Delsarte–Yudin bounds for 90 particles on the sphere S¹⁴ with the logarithmic repulsion −ln r

N = 90 classical particles lie on the unit sphere in ℝ¹⁵, and r is the chord between two. The energy E sums −ln r over all 4005 pairs, and E₀ is its minimum.

Bounds are rounded outwards (lower ones down, upper ones up). Gaps come from the printed bounds, and shares of the gap are rounded so that they add up.

With t = x·y = 1 − r²/2, a pair has f(t) = −½ ln(2 − 2t). The zonal polynomials of S¹⁴ are P₁ = t, P₂ = (15t² − 1)/14, P₃ = (17t³ − 3t)/14, P₄ = (323t⁴ − 102t² + 3)/224, … By the addition theorem, each structure factor S_k = 1 + (1/45) Σ_pairs P_k(t) is a sum of squares. For h = Σ c_k P_k,
E = 4050 c₀ − 45 h(1) + Σ_pairs (f − h) + 45 Σ_(k≥1) c_k S_k,
so E₀ ≥ 4050 c₀ − 45 h(1) if h ≤ f and c₁, c₂, … ≥ 0.

Where should h touch f? The uniform moments are ⟨t^j⟩ = 0, 1/15, 0, 1/85, … If S₁ to S_m vanished, a particle's 89 partners would have Σ t^j = 90⟨t^j⟩ − 1 = −1, 5, −1, 1/17, … up to j = m. Rule m, the Gauss or Radau quadrature for these sums, puts w partners at each root t of a polynomial. As f's derivatives are nonnegative, its Hermite interpolant there is an h ≤ f. Each has c_k ≥ 0, and proves E₀ ≥ 45 Σ w f. The last column is the rule's own 1 + Σ w P_(m+1)(t), which no real configuration can make negative. All entries are calculated from the unrounded t and w.
m | polynomial | t (w) | f(t) | lower bound | S_(m+1)
1 | 89t + 1 | −0.011 (89) | −0.3522 | −1410.5 | −5.3
2 | (t + 1)(22t − 1) | −1 (4.83), 1/22 (84.17) | −0.6931, −0.3233 | −1375.2 | −4.6
3 | 37t² + 7t − 2 | −0.346 (29.72), 0.156 (59.28) | −0.4950, −0.2615 | −1359.677 | 0.58
At m = 4 the rule needs w = −0.82 at t = −1. Rule 3 has S₅ = 1.5, S₆ = 1.2, S₇ = 0.78, S₈ = 0.96, S₉ = 1.1, and nothing negative up to k = 16, so by duality those degrees add nothing.

For an explicit h of degree 3, round the nodes to −0.35, −0.35, 0.15, 0.15 (doubled where h is tangent). Calculated unrounded and shown to 7 decimals, f's divided differences are
order 0: −0.4966259, −0.4966259, −0.2653141, −0.2653141
order 1: 0.3703704, 0.4626235, 0.5882353
order 2: 0.1845063, 0.2512235
order 3: 0.1334345
h = −0.4966259 + 0.3703704(t + 0.35) + 0.1845063(t + 0.35)² + 0.1334345(t + 0.35)²(t − 0.15)
= −0.3468461 + 0.5018599t + 0.2578953t² + 0.1334345t³
= −0.3296531 + 0.5254071 P₁ + 0.2407023 P₂ + 0.1098872 P₃.
Here f − h = (t + 0.35)²(t − 0.15)² f⁽⁴⁾(ξ)/24 ≥ 0, h(1) = 0.5463435 and E₀ ≥ −1359.69.

The best of 231 numerical descents has, numerically, 90 inequivalent sites, with t from −0.546 to 0.301. Its verified energy gives −1359.677 ≤ E₀ ≤ −1359.106. Random positions average −1313.96, so the correlation energy (the amount that the upper bound saves) is 45.15. Relative to the correlation energy, the gap is 114% at degree 1, 36% at 2 and 1.3% at 3.

Of the remaining gap of 0.571, Σ (f − h) supplies 93.4% (all shares are uncertified, and from unrounded values). Here the trial's pairs are assigned to the relaxed optimum's nearest shell in t:
r | partners, relaxed | partners, trial | share of gap
1.299 | 59.3 | 59.91 | 57.8%
1.640 | 29.7 | 29.09 | 35.6%
The S_k supply 6.6%. Forbidding P_k at degree 3 adds the last column to the relative gap. A 0 means zero within the solvers' tolerance.
k | c_k | relaxed S_k | trial S_k | share of gap | loss
1 | 0.526 | 0 | 0 | 0% | 1700%
2 | 0.241 | 0 | 0.00023 | 0.4% | 112%
3 | 0.112 | 0 | 0.0070 | 6.2% | 34%

No slack term can exceed the gap, so a ground state has every r ≥ 0.35 (by interval bounds on the last f − h; the trial's least is 1.183) and S₁ ≤ 0.571/(45c₁) ≤ 0.025, or |Σx| ≤ 1.5.